# Completing a square for each off-diagonal term: 4 electrons in 4 orbitals of glycolic acid with its C3–O5 bond stretched to 2.60 Å

Glycolic acid (C₂H₄O₃, SMILES OCC(=O)O, with its heavy atoms numbered from the left), with its C3–O5 bond stretched from 1.33 to 2.60 Å. Bond lengths in Å: C3–O4 1.20. We keep 4 electrons in 4 localized RHF/6-31G* orbitals, and freeze the other 36. Filled in the mean field: 1 = σ(C3–O5), 2 = π(C3–O4). Empty: 3 = π*(C3–O4), 4 = σ*(O4–C3–O5). Only the repulsion integrals that round to at least 30 millihartree in size are kept, and the mean field of the others is included in h.

H = Σ h_pq E_pq + ½ Σ (pq|rs) (E_pq E_rs − δ_qr E_ps), where E_pq = a†_p↑ a_q↑ + a†_p↓ a_q↓. It is defined by these rounded integrals, in units of 10 millihartree, with h_pq = h_qp and (pq|rs) = (qp|rs) = (rs|pq). Any others are zero.
h11 = −137, h22 = −173, h33 = −132, h44 = −136, h14 = 11, h23 = 3
(11|11) = 50, (11|22) = 24, (11|33) = 29, (11|44) = 41, (22|22) = 62, (22|33) = 51, (22|44) = 40, (33|33) = 56, (33|44) = 44, (44|44) = 48
(14|14) = 16, (23|23) = 14
(11|14) = 9, (11|23) = 4, (22|14) = −10, (22|23) = −11, (33|14) = −13, (44|14) = −5, (44|23) = 3

Proved bounds are rounded outwards, the gaps between them come from the printed numbers, and a number after “at most” is rounded up. Means, estimates and other approximate numbers below are rounded one at a time, so a list of them can miss its exact total in the last digit, and one that shows as zero may just be small. The bounds and gains that are used to compare choices come from unrounded coefficients, so a proof with rounded ones can differ from them. Choices that are combined are tuned again together, so their gains do not simply add.

The aim is to bound the lowest energy E with two up and two down electrons from below, by using the Cauchy–Schwarz inequality to trade every term that moves electrons for terms that only count them.

## A trial state

H is small enough to diagonalize numerically, so we use the ground state and its energy to choose a short trial state, allowing up to nine configurations and 30 determinants in all. For an upper bound, mix these configurations, where |↑20↓⟩ means a†_1↑ a†_2↑ a†_2↓ a†_4↓ acting on the vacuum, and so on:
φ1 = |2200⟩
φ2 = |0202⟩
φ3 = |2020⟩
φ4 = |↑20↓⟩ − |↓20↑⟩
φ5 = |0022⟩
φ6 = |2↑↓0⟩ − |2↓↑0⟩
φ7 = |0↑↓2⟩ − |0↓↑2⟩
The determinant |2200⟩ has the energy −2·137 − 2·173 + 50 + 62 + 4·24 = −412. By the Slater–Condon rules, the lower triangle of ⟨φi|H + 412|φj⟩ is
φ1: 0
φ2: 16, 64
φ3: 14, 0, 96
φ4: 0, −28, 0, 80
φ5: 0, 14, 16, 0, 156
φ6: 0, 0, 22, 0, 0, 108
φ7: 0, −4, 0, 0, 18, 32, 232
Take ψ = 100 φ1 − 27 φ2 − 15 φ3 − 8 φ4 + 4 φ5 + 3 φ6 − φ7. Then ⟨ψ|H + 412|ψ⟩ = −70896 and ⟨ψ|ψ⟩ = 11118, so E ≤ −412 − 70896/11118 ≤ −418.37.

## The terms to pay for

Write a1 = a_1↑ and b1 = a_1↓, x1 = a1†a1 and y1 = b1†b1 for their occupations, x1′ = 1 − x1, and so on. Let D be the part of H that is diagonal in these occupations. The ground state can be taken even or odd under reversing all spins. Then a term and its mirror image have the same mean, so we add their coefficients, and we average over each determinant and its mirror image. Measured from −412, D has the values
|2200⟩ 0, |↑2↓0⟩ 24, |↑20↓⟩ 24, |↑↓↓↑⟩ 33, |2↑0↓⟩ 33, |2↑↓0⟩ 40, |↑↓02⟩ 48, |↑↓↑↓⟩ 63, |↑↑↓↓⟩ 63, |↑↓20⟩ 64, |0202⟩ 64, |02↑↓⟩ 72, |20↑↓⟩ 88, |2020⟩ 96, |0220⟩ 96, |2002⟩ 96, |↑0↓2⟩ 102, |0↑↓2⟩ 102, |0↑2↓⟩ 111, |↑02↓⟩ 118, |0022⟩ 156

The amplitude of a single hop can depend on the other occupations. Wherever the hop can act, we can rewrite it by using x + x′ = 1 and the fixed numbers of electrons: the x add up to 2 and the y add up to 2. We choose the form whose pieces will be cheapest, which usually means factors that are rarely 1 in ψ:
a3†a2: 6 + 8 x1 + 8 y1 − 22 y2 + 6 x4 + 6 y4 becomes −2 x1′ − 2 y1′ + 28 y2′ − 6 y3
a4†a1: 22 + 18 y1 − 20 x2 − 20 y2 − 26 x3 − 26 y3 − 10 y4 becomes −28 y1′ − 6 x2′ + 10 y2′ − 16 y3

The rest of H is then Σ t (X + X†), with these terms.

| term | X | t | 2t ⟨X⟩ in ψ |
| --- | --- | --- | --- |
| 1 | a1†b4†b1a4 | 16 | 0.18 |
| 2 | a2†b3†b2a3 | 14 | 0.03 |
| 3 | a3†b3†b2a2 | 14 | −4.05 |
| 4 | a4†b4†b1a1 | 16 | −7.96 |
| 5 | x1′a3†a2 | −2 | −0.01 |
| 6 | y1′a3†a2 | −2 | −0.01 |
| 7 | y2′a3†a2 | 28 | −0.25 |
| 8 | y3a3†a2 | −6 | 0.05 |
| 9 | y1′a4†a1 | −28 | −1.09 |
| 10 | x2′a4†a1 | −6 | 0.00 |
| 11 | y2′a4†a1 | 10 | 0.00 |
| 12 | y3a4†a1 | −16 | 0.00 |

## Choosing how to factor each term

If X = ±A†B, and α and β are positive with αβ ≥ t², then
α A†A + β B†B + t (X + X†) = (αA ± tB)†(αA ± tB)/α + (β − t²/α) B†B ≥ 0.
So the term can be traded for −α A†A − β B†B, which is diagonal. In a state where these two have the means p and q, the best ratio is α/β = q/p, and the trade costs 2|t| √(pq). We want the factoring with the smallest pq, among those with at most two fermion operators in each factor. To estimate p and q, use ψ, adding 0.001 to the probability of every determinant, without normalizing again, so that none is free.

Term 1, a1†b4†b1a4:
(b4a1)†(b1a4): ⟨x1y4⟩ ≈ 0.0148 and ⟨x4y1⟩ ≈ 0.0148, which costs about 0.47
−(b1†a1)†(b4†a4): ⟨x1y1′⟩ ≈ 0.0148 and ⟨x4y4′⟩ ≈ 0.0148, which costs about 0.47
(a4†a1)†(b4†b1): ⟨x1x4′⟩ ≈ 0.939 and ⟨y1y4′⟩ ≈ 0.939, which costs about 30.05
(b1†b4)†(a1†a4): ⟨y1′y4⟩ ≈ 0.085 and ⟨x1′x4⟩ ≈ 0.085, which costs about 2.72
−(a4†b4)†(a1†b1): ⟨x4′y4⟩ ≈ 0.0148 and ⟨x1′y1⟩ ≈ 0.0148, which costs about 0.47
(a4†b1†)†(a1†b4†): ⟨x4′y1′⟩ ≈ 0.0148 and ⟨x1′y4′⟩ ≈ 0.0148, which costs about 0.47
Take (b4a1)†(b1a4).

Term 3, a3†b3†b2a2:
(b3a3)†(b2a2): ⟨x3y3⟩ ≈ 0.0307 and ⟨x2y2⟩ ≈ 0.9855, which costs about 4.87
−(b2†a3)†(b3†a2): ⟨x3y2′⟩ ≈ 0.0307 and ⟨x2y3′⟩ ≈ 0.9855, which costs about 4.87
(a2†a3)†(b3†b2): ⟨x2′x3⟩ ≈ 0.0346 and ⟨y2y3′⟩ ≈ 0.9894, which costs about 5.18
(b2†b3)†(a3†a2): ⟨y2′y3⟩ ≈ 0.0346 and ⟨x2x3′⟩ ≈ 0.9894, which costs about 5.18
−(a2†b3)†(a3†b2): ⟨x2′y3⟩ ≈ 0.0307 and ⟨x3′y2⟩ ≈ 0.9855, which costs about 4.87
(a2†b2†)†(a3†b3†): ⟨x2′y2′⟩ ≈ 0.0307 and ⟨x3′y3′⟩ ≈ 0.9855, which costs about 4.87
Take (b3a3)†(b2a2).

Term 4, a4†b4†b1a1:
(b4a4)†(b1a1): ⟨x4y4⟩ ≈ 0.0762 and ⟨x1y1⟩ ≈ 0.9303, which costs about 8.52
−(b1†a4)†(b4†a1): ⟨x4y1′⟩ ≈ 0.0762 and ⟨x1y4′⟩ ≈ 0.9303, which costs about 8.52
(a1†a4)†(b4†b1): ⟨x1′x4⟩ ≈ 0.085 and ⟨y1y4′⟩ ≈ 0.939, which costs about 9.04
(b1†b4)†(a4†a1): ⟨y1′y4⟩ ≈ 0.085 and ⟨x1x4′⟩ ≈ 0.939, which costs about 9.04
−(a1†b4)†(a4†b1): ⟨x1′y4⟩ ≈ 0.0762 and ⟨x4′y1⟩ ≈ 0.9303, which costs about 8.52
(a1†b1†)†(a4†b4†): ⟨x1′y1′⟩ ≈ 0.0762 and ⟨x4′y4′⟩ ≈ 0.9303, which costs about 8.52
Take (b4a4)†(b1a1).

Term 9, y1′a4†a1:
(b1†a4)†(b1†a1): ⟨x4y1′⟩ ≈ 0.0762 and ⟨x1y1′⟩ ≈ 0.0148, which costs about 1.88
−(a1†b1†)†(a4†b1†): ⟨x1′y1′⟩ ≈ 0.0762 and ⟨x4′y1′⟩ ≈ 0.0148, which costs about 1.88
(y1′)†(a4†a1): ⟨y1′⟩ ≈ 0.091 and ⟨x1x4′⟩ ≈ 0.939, which costs about 16.37
(a1†a4)†(y1′): ⟨x1′x4⟩ ≈ 0.0849 and ⟨y1′⟩ ≈ 0.0909, which costs about 4.92
Take (b1†a4)†(b1†a1).

Term 12, y3a4†a1:
(b3a4)†(b3a1): ⟨x4y3⟩ ≈ 0.0105 and ⟨x1y3⟩ ≈ 0.0300, which costs about 0.57
−(a1†b3)†(a4†b3): ⟨x1′y3⟩ ≈ 0.0105 and ⟨x4′y3⟩ ≈ 0.0300, which costs about 0.57
(y3)†(a4†a1): ⟨y3⟩ ≈ 0.0406 and ⟨x1x4′⟩ ≈ 0.9391, which costs about 6.25
(a1†a4)†(y3): ⟨x1′x4⟩ ≈ 0.0849 and ⟨y3⟩ ≈ 0.0406, which costs about 1.88
Take (b3a4)†(b3a1).

## Balancing the squares

Factor the other terms by the same rule. The bound will be the lowest value of what is left of D, so no determinant may be lowered too far. Each proof is tuned with a small margin for rounding and a slight preference for small α and β, which can lower its bound a little. With the ratios that suit ψ, |↑↓20⟩ would be left at about −111.5. Shifting the ratios numerically, to make the lowest value as high as possible, gives these.

| term | t | X | α A†A | β B†B | slack in ψ |
| --- | --- | --- | --- | --- | --- |
| 1 | 16 | (b4a1)†(b1a4) | 16 x1y4 | 16 x4y1 | 0.37 |
| 2 | 14 | (b3a2)†(b2a3) | 14 x2y3 | 14 x3y2 | 0.05 |
| 3 | 14 | (b3a3)†(b2a2) | 14 x3y3 | 14 x2y2 | 9.93 |
| 4 | 16 | (b4a4)†(b1a1) | 16 x4y4 | 16 x1y1 | 7.85 |
| 5 | −2 | −(a1†a2†)†(a1†a3†) | 2 x1′x2′ | 2 x1′x3′ | 0.14 |
| 6 | −2 | (b1†a3)†(b1†a2) | 2 x3y1′ | 2 x2y1′ | 0.14 |
| 7 | 28 | (b2†a3)†(b2†a2) | 28 x3y2′ | 28 x2y2′ | 0.39 |
| 8 | −6 | (b3a3)†(b3a2) | 6 x3y3 | 6 x2y3 | 0.19 |
| 9 | −28 | (b1†a4)†(b1†a1) | 28 x4y1′ | 28 x1y1′ | 0.95 |
| 10 | −6 | (a1†a2†)†(a2†a4†) | 6 x1′x2′ | 6 x2′x4′ | 0.14 |
| 11 | 10 | (b2†a4)†(b2†a1) | 10 x4y2′ | 10 x1y2′ | 0.23 |
| 12 | −16 | (b3a4)†(b3a1) | 16 x4y3 | 16 x1y3 | 0.36 |

What is left of D is
|2200⟩ −30, |↑2↓0⟩ −30, |↑20↓⟩ −22, |↑↓↓↑⟩ −39, |2↑0↓⟩ −18, |2↑↓0⟩ −23, |↑↓02⟩ −32, |↑↓↑↓⟩ −16, |↑↑↓↓⟩ −16, |↑↓20⟩ −27, |0202⟩ 2, |02↑↓⟩ 15, |20↑↓⟩ 8, |2020⟩ 0, |0220⟩ 24, |2002⟩ 12, |↑0↓2⟩ −7, |0↑↓2⟩ 7, |0↑2↓⟩ 17, |↑02↓⟩ 6, |0022⟩ 28
Its lowest value gives E ≥ −412 − 39 = −451. That is at most 32.63 below the upper bound. The slacks in the table account for 20.74, and determinants that are left above the lowest for 11.90. Rounding accounts for the remaining −0.01.

## Looking for better squares

No ratios can do much better with these squares, because they can't rule out a mixture of determinants with about these probabilities, each including its mirror image, in which the terms lower the energy by as much as the squares allow:
|↑↓↓↑⟩ 1.000
These are rounded, and any under 0.000001 are left out, so they may not add up to exactly 1.

A new square can help only if it rules that mixture out.
- Another factoring can help only if its pq is smaller for the mixture.
- Putting 1 = a†a + aa† between A† and B, for any spin orbital, gives factors with one more fermion operator, which lower fewer determinants.
- A square of two products lets its term lower the energy, whatever its sign in ψ. If the term doesn't really lower the energy, add a third product that cancels the other two on ψ. Its cross terms change other terms' coefficients.

For each term, we scan all the other factorings, and all the ways to insert 1 just once in its present factoring, to find which cost least for the mixture. We also scan the terms' factors for a third product that cancels well. The candidates are the most promising few of each kind, judged by their costs and by the terms' signs in ψ.

With the best unrounded ratios, the squares so far give about −451.00. Here are the candidates that the scan picks, with costs from the unrounded probabilities, and each with the rise from that when all the ratios are balanced again (computed, not proved).
1. Square b3a2 + b2a3 + 0.41 b3a3 for term 2. That term's full cost for the mixture is 0.00, and it contributes 0.03 in ψ. Rise: 0.00.
2. Factor some of term 7 as −(a2†b2†)†(a3†b2†). Its cost for the mixture goes from 28.00 to 0.00. Rise: 14.14.
3. Insert x2 + x2′ in term 7, for −(a2†b2†a3)†(x2b2†). Its cost for the mixture goes from 28.00 to 0.00. Rise: 15.20.
4. Factor some of term 9 as −(a1†b1†)†(a4†b1†). Its cost for the mixture goes from 28.00 to 0.00. Rise: 18.22.
5. Insert x1 + x1′ in term 9, for −(a1†b1†a4)†(x1b1†). Its cost for the mixture goes from 28.00 to 0.00. Rise: 17.94.
6. Insert x1 + x1′ in term 12, for −(a1†b3a4)†(x1b3). Its cost for the mixture goes from 16.00 to 0.00. Rise: 13.25.
We add them in turn, largest rise first, and keep up to four that each gain more than 0.03 plus 6% of the gap to the upper bound, both alone and on top of those already kept. If together they close less than 15% of that gap, we keep none.
Take candidates 3 and 4, for a bound of about −429.60. The other large rises overlap with these.

What can't be ruled out now is a mixture of determinants with about these probabilities, each including its mirror image, in which the terms lower the energy by as much as the squares allow:
|2200⟩ 0.521, |↑2↓0⟩ 0.069, |↑↓02⟩ 0.228, |2020⟩ 0.011, |0220⟩ 0.114, |↑02↓⟩ 0.057
These are rounded, and any under 0.000001 are left out, so they may not add up to exactly 1.

With the best unrounded ratios, the squares so far give about −429.60. Here are the candidates that the scan picks, with costs from the unrounded probabilities, and each with the rise from that when all the ratios are balanced again (computed, not proved).
1. Insert x2 + x2′ in term 2, for −(x2b3)†(a2†b2a3). Its cost for the mixture goes from 4.16 to 0.00. Rise: 1.84.
2. Square b3a2 + b2a3 + 0.41 b3a3 for term 2. That term's full cost for the mixture is 4.16, and it contributes 0.03 in ψ. Rise: 0.00.
3. Factor some of term 3 as −(b2†a3)†(b3†a2). Its cost for the mixture goes from 10.02 to 5.97. Rise: 2.53.
4. Insert x2 + x2′ in term 3, for −(a2†b3a3)†(x2b2). Its cost for the mixture goes from 10.02 to 6.12. Rise: 2.23.
5. Factor some of term 4 as −(b1†a4)†(b4†a1). Its cost for the mixture goes from 11.15 to 8.14. Rise: 0.45.
6. Insert x1 + x1′ in term 9, for −(a1†b1†a4)†(x1b1†). Its cost for the mixture goes from 7.96 to 0.00. Rise: 1.18.
Take candidate 3, for a bound of about −427.07.

We allow only two rounds, so we stop here.

## The improved proof

| term | t | X | α A†A | β B†B | slack in ψ |
| --- | --- | --- | --- | --- | --- |
| 1 | 16 | (b4a1)†(b1a4) | 16 x1y4 | 16 x4y1 | 0.37 |
| 2 | 14 | (b3a2)†(b2a3) | 14 x2y3 | 14 x3y2 | 0.05 |
| 3 | 3.5 | (b3a3)†(b2a2) | 8.23 x3y3 | 1.49 x2y2 | 0.62 |
| 3 | 10.5 | −(b2†a3)†(b3†a2) | 25.6 x3y2′ | 4.31 x2y3′ | 1.73 |
| 4 | 16 | (b4a4)†(b1a1) | 27.3 x4y4 | 9.38 x1y1 | 2.51 |
| 5 | −2 | −(a1†a2†)†(a1†a3†) | 2.04 x1′x2′ | 1.97 x1′x3′ | 0.14 |
| 6 | −2 | (b1†a3)†(b1†a2) | 1.81 x3y1′ | 2.22 x2y1′ | 0.15 |
| 7 | 28 | −(a2†b2†a3)†(x2b2†) | 30.2 x2′x3y2′ | 25.97 x2y2′ | 0.43 |
| 8 | −6 | (b3a3)†(b3a2) | 6 x3y3 | 6.01 x2y3 | 0.19 |
| 9 | −28 | −(a1†b1†)†(a4†b1†) | 34.1 x1′y1′ | 23 x4′y1′ | 1.34 |
| 10 | −6 | (a1†a2†)†(a2†a4†) | 6.19 x1′x2′ | 5.82 x2′x4′ | 0.13 |
| 11 | 10 | (b2†a4)†(b2†a1) | 7.25 x4y2′ | 13.8 x1y2′ | 0.30 |
| 12 | −16 | (b3a4)†(b3a1) | 21.8 x4y3 | 11.75 x1y3 | 0.28 |

What is left of D is
|2200⟩ −15.18, |↑2↓0⟩ −15.135, |↑20↓⟩ −11.395, |↑↓↓↑⟩ −11.715, |2↑0↓⟩ −14.42, |2↑↓0⟩ −15.055, |↑↓02⟩ −15.05, |↑↓↑↓⟩ −13.815, |↑↑↓↓⟩ −12.49, |↑↓20⟩ −14.21, |0202⟩ −7.39, |02↑↓⟩ −9.26, |20↑↓⟩ −2.39, |2020⟩ −14.78, |0220⟩ −14.86, |2002⟩ 6.27, |↑0↓2⟩ −4.24, |0↑↓2⟩ −11.03, |0↑2↓⟩ −9.555, |↑02↓⟩ −14.76, |0022⟩ −14.52
Its lowest value gives E ≥ −412 − 15.18 = −427.18. That is at most 8.81 below the upper bound. The slacks in the table account for 8.24, and determinants that are left above the lowest for 0.56. Rounding accounts for the remaining 0.01.

## Result

So −427.18 ≤ E ≤ −418.37 is proved for this Hamiltonian. The window is 8.81 wide (about 88 millihartree), against the 6.37 by which the upper bound lies below the lowest determinant. Diagonalizing in floating point gives E ≈ −418.39, which isn't part of the proof.

# The same method for one C–O π bond and one C–O σ bond of glycolic acid with its C3–O5 bond stretched to 1.85 Å

Glycolic acid (C₂H₄O₃, SMILES OCC(=O)O, with its heavy atoms numbered from the left), with its C3–O5 bond stretched from 1.33 to 1.85 Å. Bond lengths in Å: C3–O4 1.20. We keep 4 electrons in 4 localized RHF/6-31G* orbitals, and freeze the other 36. Filled in the mean field: 1 = σ(C3–O5), 2 = π(C3–O4). Empty: 3 = π*(C3–O4), 4 = σ*(C3–O5). Only the repulsion integrals that round to at least 40 millihartree in size are kept, and the mean field of the others is included in h.

H = Σ h_pq E_pq + ½ Σ (pq|rs) (E_pq E_rs − δ_qr E_ps), where E_pq = a†_p↑ a_q↑ + a†_p↓ a_q↓. It is defined by these rounded integrals, in units of 10 millihartree, with h_pq = h_qp and (pq|rs) = (qp|rs) = (rs|pq). Any others are zero.
h11 = −184, h22 = −178, h33 = −143, h44 = −146, h14 = −9, h23 = −2
(11|11) = 64, (11|22) = 29, (11|33) = 36, (11|44) = 54, (22|22) = 61, (22|33) = 52, (22|44) = 39, (33|33) = 56, (33|44) = 46, (44|44) = 57
(14|14) = 17, (23|23) = 14
(11|14) = −8, (11|23) = 6, (22|14) = 8, (22|23) = −10, (33|14) = 11, (44|23) = 6

The aim is to bound the lowest energy E with two up and two down electrons from below, by using the Cauchy–Schwarz inequality to trade every term that moves electrons for terms that only count them.

## A trial state

H is small enough to diagonalize numerically, so we use the ground state and its energy to choose a short trial state, allowing up to nine configurations and 30 determinants in all. For an upper bound, mix these configurations, where |↑20↓⟩ means a†_1↑ a†_2↑ a†_2↓ a†_4↓ acting on the vacuum, and so on:
φ1 = |2200⟩
φ2 = |0202⟩
φ3 = |2020⟩
φ4 = |↑20↓⟩ − |↓20↑⟩
φ5 = |0022⟩
φ6 = |2↑↓0⟩ − |2↓↑0⟩
The determinant |2200⟩ has the energy −2·184 − 2·178 + 64 + 61 + 4·29 = −483. By the Slater–Condon rules, the lower triangle of ⟨φi|H + 483|φj⟩ is
φ1: 0
φ2: 17, 109
φ3: 14, 0, 93
φ4: −2, 14, 0, 130
φ5: 0, 14, 17, 0, 202
φ6: 0, 0, 20, 0, 0, 108
Take ψ = 100 φ1 − 16 φ2 − 15 φ3 + 3 φ4 + 2 φ5 + 3 φ6. Then ⟨ψ|H + 483|ψ⟩ = −50881 and ⟨ψ|ψ⟩ = 10521, so E ≤ −483 − 50881/10521 ≤ −487.83.

## The terms to pay for

The ground state can be taken even or odd under reversing all spins. Then a term and its mirror image have the same mean, so we add their coefficients, and we average over each determinant and its mirror image. Measured from −483, D has the values
|2200⟩ 0, |2↑↓0⟩ 40, |2↑0↓⟩ 43, |↑2↓0⟩ 45, |↑20↓⟩ 48, |↑↓↓↑⟩ 57, |↑↓20⟩ 82, |↑↓02⟩ 84, |↑↓↑↓⟩ 88, |↑↑↓↓⟩ 88, |2020⟩ 93, |20↑↓⟩ 99, |0202⟩ 109, |02↑↓⟩ 113, |2002⟩ 126, |0220⟩ 138, |↑0↓2⟩ 140, |↑02↓⟩ 141, |0↑↓2⟩ 149, |0↑2↓⟩ 150, |0022⟩ 202

The amplitude of a single hop can depend on the other occupations. Wherever the hop can act, we can rewrite it by using x + x′ = 1 and the fixed numbers of electrons: the x add up to 2 and the y add up to 2. We choose the form whose pieces will be cheapest, which usually means factors that are rarely 1 in ψ:
a3†a2: −4 + 12 x1 + 12 y1 − 20 y2 + 12 x4 + 12 y4 becomes 32 y2′ − 12 y3
a4†a1: −18 − 16 y1 + 16 x2 + 16 y2 + 22 x3 + 22 y3 becomes 14 y1′ − 2 y1 + 6 x2′ − 16 y2′ + 22 y3

The rest of H is then Σ t (X + X†), with these terms.

| term | X | t | 2t ⟨X⟩ in ψ |
| --- | --- | --- | --- |
| 1 | a1†b4†b1a4 | 17 | 0.03 |
| 2 | a2†b3†b2a3 | 14 | 0.02 |
| 3 | a3†b3†b2a2 | 14 | −4.08 |
| 4 | a4†b4†b1a1 | 17 | −5.27 |
| 5 | y2′a3†a2 | 32 | −0.27 |
| 6 | y3a3†a2 | −12 | 0.10 |
| 7 | y1a4†a1 | −2 | −0.11 |
| 8 | y1′a4†a1 | 14 | −0.13 |
| 9 | x2′a4†a1 | 6 | 0.00 |
| 10 | y2′a4†a1 | −16 | 0.00 |
| 11 | y3a4†a1 | 22 | 0.00 |

## Choosing how to factor each term

Term 1, a1†b4†b1a4:
(b4a1)†(b1a4): ⟨x1y4⟩ ≈ 0.010 and ⟨x4y1⟩ ≈ 0.010, which costs about 0.34
−(b1†a1)†(b4†a4): ⟨x1y1′⟩ ≈ 0.010 and ⟨x4y4′⟩ ≈ 0.010, which costs about 0.34
(a4†a1)†(b4†b1): ⟨x1x4′⟩ ≈ 0.9864 and ⟨y1y4′⟩ ≈ 0.9864, which costs about 33.54
(b1†b4)†(a1†a4): ⟨y1′y4⟩ ≈ 0.0376 and ⟨x1′x4⟩ ≈ 0.0376, which costs about 1.28
−(a4†b4)†(a1†b1): ⟨x4′y4⟩ ≈ 0.010 and ⟨x1′y1⟩ ≈ 0.010, which costs about 0.34
(a4†b1†)†(a1†b4†): ⟨x4′y1′⟩ ≈ 0.010 and ⟨x1′y4′⟩ ≈ 0.010, which costs about 0.34
Take (b4a1)†(b1a4).

Term 3, a3†b3†b2a2:
(b3a3)†(b2a2): ⟨x3y3⟩ ≈ 0.0308 and ⟨x2y2⟩ ≈ 0.9855, which costs about 4.88
−(b2†a3)†(b3†a2): ⟨x3y2′⟩ ≈ 0.0308 and ⟨x2y3′⟩ ≈ 0.9855, which costs about 4.88
(a2†a3)†(b3†b2): ⟨x2′x3⟩ ≈ 0.0346 and ⟨y2y3′⟩ ≈ 0.9894, which costs about 5.18
(b2†b3)†(a3†a2): ⟨y2′y3⟩ ≈ 0.0346 and ⟨x2x3′⟩ ≈ 0.9894, which costs about 5.18
−(a2†b3)†(a3†b2): ⟨x2′y3⟩ ≈ 0.0308 and ⟨x3′y2⟩ ≈ 0.9855, which costs about 4.88
(a2†b2†)†(a3†b3†): ⟨x2′y2′⟩ ≈ 0.0308 and ⟨x3′y3′⟩ ≈ 0.9855, which costs about 4.88
Take (b3a3)†(b2a2).

Term 4, a4†b4†b1a1:
(b4a4)†(b1a1): ⟨x4y4⟩ ≈ 0.0337 and ⟨x1y1⟩ ≈ 0.9826, which costs about 6.19
−(b1†a4)†(b4†a1): ⟨x4y1′⟩ ≈ 0.0337 and ⟨x1y4′⟩ ≈ 0.9826, which costs about 6.19
(a1†a4)†(b4†b1): ⟨x1′x4⟩ ≈ 0.0376 and ⟨y1y4′⟩ ≈ 0.9864, which costs about 6.55
(b1†b4)†(a4†a1): ⟨y1′y4⟩ ≈ 0.0376 and ⟨x1x4′⟩ ≈ 0.9864, which costs about 6.55
−(a1†b4)†(a4†b1): ⟨x1′y4⟩ ≈ 0.0337 and ⟨x4′y1⟩ ≈ 0.9826, which costs about 6.19
(a1†b1†)†(a4†b4†): ⟨x1′y1′⟩ ≈ 0.0337 and ⟨x4′y4′⟩ ≈ 0.9826, which costs about 6.19
Take (b4a4)†(b1a1).

Term 5, y2′a3†a2:
(b2†a3)†(b2†a2): ⟨x3y2′⟩ ≈ 0.03077 and ⟨x2y2′⟩ ≈ 0.00986, which costs about 1.11
−(a2†b2†)†(a3†b2†): ⟨x2′y2′⟩ ≈ 0.03077 and ⟨x3′y2′⟩ ≈ 0.00986, which costs about 1.11
(y2′)†(a3†a2): ⟨y2′⟩ ≈ 0.0406 and ⟨x2x3′⟩ ≈ 0.9894, which costs about 12.83
(a2†a3)†(y2′): ⟨x2′x3⟩ ≈ 0.0346 and ⟨y2′⟩ ≈ 0.0406, which costs about 2.40
Take (b2†a3)†(b2†a2).

Term 11, y3a4†a1:
(b3a4)†(b3a1): ⟨x4y3⟩ ≈ 0.0094 and ⟨x1y3⟩ ≈ 0.0312, which costs about 0.75
−(a1†b3)†(a4†b3): ⟨x1′y3⟩ ≈ 0.0094 and ⟨x4′y3⟩ ≈ 0.0312, which costs about 0.75
(y3)†(a4†a1): ⟨y3⟩ ≈ 0.0406 and ⟨x1x4′⟩ ≈ 0.9864, which costs about 8.81
(a1†a4)†(y3): ⟨x1′x4⟩ ≈ 0.0376 and ⟨y3⟩ ≈ 0.0406, which costs about 1.72
Take (b3a4)†(b3a1).

## Balancing the squares

Factor the other terms by the same rule. With the ratios that suit ψ, |↑↓02⟩ would be left at about −94.4. Shifting the ratios numerically, to make the lowest value as high as possible, gives these.

| term | t | X | α A†A | β B†B | slack in ψ |
| --- | --- | --- | --- | --- | --- |
| 1 | 17 | (b4a1)†(b1a4) | 17 x1y4 | 17 x4y1 | 0.06 |
| 2 | 14 | (b3a2)†(b2a3) | 14 x2y3 | 14 x3y2 | 0.05 |
| 3 | 14 | (b3a3)†(b2a2) | 21.9 x3y3 | 8.95 x2y2 | 5.14 |
| 4 | 17 | (b4a4)†(b1a1) | 42.5 x4y4 | 6.8 x1y1 | 2.40 |
| 5 | 32 | (b2†a3)†(b2†a2) | 37.9 x3y2′ | 27.02 x2y2′ | 0.57 |
| 6 | −12 | (b3a3)†(b3a2) | 10.83 x3y3 | 13.3 x2y3 | 0.35 |
| 7 | −2 | (b1a4)†(b1a1) | 7 x4y1 | 0.58 x1y1 | 0.46 |
| 8 | 14 | (b1†a4)†(b1†a1) | 19.7 x4y1′ | 9.95 x1y1′ | 0.37 |
| 9 | 6 | (a1†a2†)†(a2†a4†) | 17 x1′x2′ | 2.12 x2′x4′ | 0.05 |
| 10 | −16 | (b2†a4)†(b2†a1) | 17.2 x4y2′ | 14.89 x1y2′ | 0.34 |
| 11 | 22 | (b3a4)†(b3a1) | 39.3 x4y3 | 12.32 x1y3 | 0.29 |

What is left of D is
|2200⟩ −16.33, |2↑↓0⟩ −16.205, |2↑0↓⟩ −5.835, |↑2↓0⟩ 4.265, |↑20↓⟩ 13.575, |↑↓↓↑⟩ −16.095, |↑↓20⟩ −16.035, |↑↓02⟩ −15.935, |↑↓↑↓⟩ −0.945, |↑↑↓↓⟩ 6.26, |2020⟩ −14.34, |20↑↓⟩ 1.81, |0202⟩ 37.85, |02↑↓⟩ 53.9, |2002⟩ 3.03, |0220⟩ 55.02, |↑0↓2⟩ −15.73, |↑02↓⟩ −6.52, |0↑↓2⟩ 15.89, |0↑2↓⟩ 26.16, |0022⟩ −4.33
Its lowest value gives E ≥ −483 − 16.33 = −499.33. That is at most 11.50 below the upper bound. The slacks in the table account for 10.08, and determinants that are left above the lowest for 1.42.

## Looking for better squares

No ratios can do much better with these squares, because they can't rule out a mixture of determinants with about these probabilities, each including its mirror image, in which the terms lower the energy by as much as the squares allow:
|2200⟩ 0.490, |2↑↓0⟩ 0.116, |↑↓↓↑⟩ 0.102, |↑↓20⟩ 0.196, |↑↓02⟩ 0.058, |↑0↓2⟩ 0.038
These are rounded, and any under 0.000001 are left out, so they may not add up to exactly 1.

With the best unrounded ratios, the squares so far give about −499.18. Here are the candidates that the scan picks, with costs from the unrounded probabilities, and each with the rise from that when all the ratios are balanced again (computed, not proved).
1. Square b4a1 + b1a4 − 0.06 b1a1 for term 1. That term's full cost for the mixture is 1.63, and it contributes 0.03 in ψ. Rise: 0.62.
2. Square b3a2 + b2a3 + 0.39 b3a3 for term 2. That term's full cost for the mixture is 4.37, and it contributes 0.02 in ψ. Rise: 0.00.
3. Factor some of term 4 as (a1†b1†)†(a4†b4†). Its cost for the mixture goes from 8.20 to 0.00. Rise: 1.13.
4. Factor some of term 5 as −(a2†b2†)†(a3†b2†). Its cost for the mixture goes from 12.74 to 4.06. Rise: 0.50.
5. Insert x2 + x2′ in term 5, for −(a2†b2†a3)†(x2b2†). Its cost for the mixture goes from 12.74 to 4.28. Rise: 1.31.
6. Insert x1 + x1′ in term 8, for −(a1†b1†a4)†(x1b1†). Its cost for the mixture goes from 3.91 to 0.00. Rise: 1.17.
7. Square b1†a4 + b1†a1 − 0.13 b4†a1 for term 8. That term's full cost for the mixture is 3.91, and it contributes −0.13 in ψ. Rise: 0.00.
8. Insert x1 + x1′ in term 11, for −(a1†b3a4)†(x1b3). Its cost for the mixture goes from 5.54 to 0.00. Rise: 0.49.
Take candidates 3, 5 and 6, for a bound of about −495.94.

What can't be ruled out now is a mixture of determinants with about these probabilities, each including its mirror image, in which the terms lower the energy by as much as the squares allow:
|2200⟩ 0.477, |2↑↓0⟩ 0.370, |2020⟩ 0.024, |↑02↓⟩ 0.064, |0022⟩ 0.065
These are rounded, and any under 0.000001 are left out, so they may not add up to exactly 1.

With the best unrounded ratios, the squares so far give about −495.94. Here are the candidates that the scan picks, with costs from the unrounded probabilities, and each with the rise from that when all the ratios are balanced again (computed, not proved).
1. Factor some of term 1 as −(b1†a1)†(b4†a4). Its cost for the mixture goes from 1.09 to 1.09. Rise: 0.00.
2. Square b4a1 + b1a4 − 0.06 b1a1 for term 1. That term's full cost for the mixture is 1.09, and it contributes 0.03 in ψ. Rise: 0.50.
3. Factor some of term 2 as −(b2†a2)†(b3†a3). Its cost for the mixture goes from 5.18 to 5.18. Rise: 0.00.
4. Square b3a2 + b2a3 + 0.39 b3a3 for term 2. That term's full cost for the mixture is 5.18, and it contributes 0.02 in ψ. Rise: 0.00.
5. Insert x1 + x1′ in term 3, for (b3a3a1)†(b2a2a1) + (a1†b3a3)†(a1†b2a2). Its cost for the mixture goes from 7.57 to 4.59. Rise: 1.50.
6. Insert x3 + x3′ in term 4, for (a1†b1†a3)†(a4†b4†a3) − (a1†a3†b1†)†(a3†a4†b4†). Its cost for the mixture goes from 8.07 to 3.95. Rise: 1.55.
7. Square b1†a4 + b1†a1 − 0.13 b4†a1 for term 8. That term's full cost for the mixture is 1.27, and it contributes −0.13 in ψ. Rise: 0.00.
8. Insert x2 + x2′ in term 11, for −(b3a4a2)†(b3a2a1) + (a2†b3a4)†(a2†b3a1). Its cost for the mixture goes from 6.72 to 3.25. Rise: 0.44.
Take candidate 6, for a bound of about −494.39.

We allow only two rounds, so we stop here.

## The improved proof

| term | t | X | α A†A | β B†B | slack in ψ |
| --- | --- | --- | --- | --- | --- |
| 1 | 17 | (b4a1)†(b1a4) | 17 x1y4 | 17 x4y1 | 0.06 |
| 2 | 14 | (b3a2)†(b2a3) | 14 x2y3 | 14 x3y2 | 0.05 |
| 3 | 14 | (b3a3)†(b2a2) | 24.4 x3y3 | 8.04 x2y2 | 4.31 |
| 4 | 0.4 | (b4a4)†(b1a1) | 1.7 x4y4 | 0.1 x1y1 | 0.02 |
| 4 | 16.6 | (a1†b1†a3)†(a4†b4†a3) | 44 x1′x3y1′ | 6.27 x3x4′y4′ | 0.06 |
| 4 | 16.6 | −(a1†a3†b1†)†(a3†a4†b4†) | 95.1 x1′x3′y1′ | 2.9 x3′x4′y4′ | 0.02 |
| 5 | 32 | −(a2†b2†a3)†(x2b2†) | 35.1 x2′x3y2′ | 29.18 x2y2′ | 0.52 |
| 6 | −12 | (b3a3)†(b3a2) | 13.3 x3y3 | 10.83 x2y3 | 0.40 |
| 7 | −2 | (b1a4)†(b1a1) | 7.9 x4y1 | 0.51 x1y1 | 0.39 |
| 8 | 14 | −(a1†b1†a4)†(x1b1†) | 15.1 x1′x4y1′ | 12.99 x1y1′ | 0.26 |
| 9 | 6 | (a1†a2†)†(a2†a4†) | 10.8 x1′x2′ | 3.34 x2′x4′ | 0.08 |
| 10 | −16 | (b2†a4)†(b2†a1) | 29 x4y2′ | 8.83 x1y2′ | 0.21 |
| 11 | 22 | (b3a4)†(b3a1) | 39 x4y3 | 12.42 x1y3 | 0.29 |

What is left of D is
|2200⟩ −11.55, |2↑↓0⟩ −11.495, |2↑0↓⟩ 2.435, |↑2↓0⟩ 0.255, |↑20↓⟩ 12.515, |↑↓↓↑⟩ 10.205, |↑↓20⟩ −10.35, |↑↓02⟩ 25.765, |↑↓↑↓⟩ −9.12, |↑↑↓↓⟩ 10.525, |2020⟩ −11.27, |20↑↓⟩ 9.18, |0202⟩ −10.94, |02↑↓⟩ −11.055, |2002⟩ 43.96, |0220⟩ 3.16, |↑0↓2⟩ 28.78, |↑02↓⟩ −10.94, |0↑↓2⟩ −10.755, |0↑2↓⟩ 1.845, |0022⟩ −10.4
Its lowest value gives E ≥ −483 − 11.55 = −494.55. That is at most 6.72 below the upper bound. The slacks in the table account for 6.67, and determinants that are left above the lowest for 0.06. Rounding accounts for the remaining −0.01.

## Result

So −494.55 ≤ E ≤ −487.83 is proved for this Hamiltonian. The window is 6.72 wide (about 67 millihartree), against the 4.83 by which the upper bound lies below the lowest determinant. Diagonalizing in floating point gives E ≈ −487.85, which isn't part of the proof.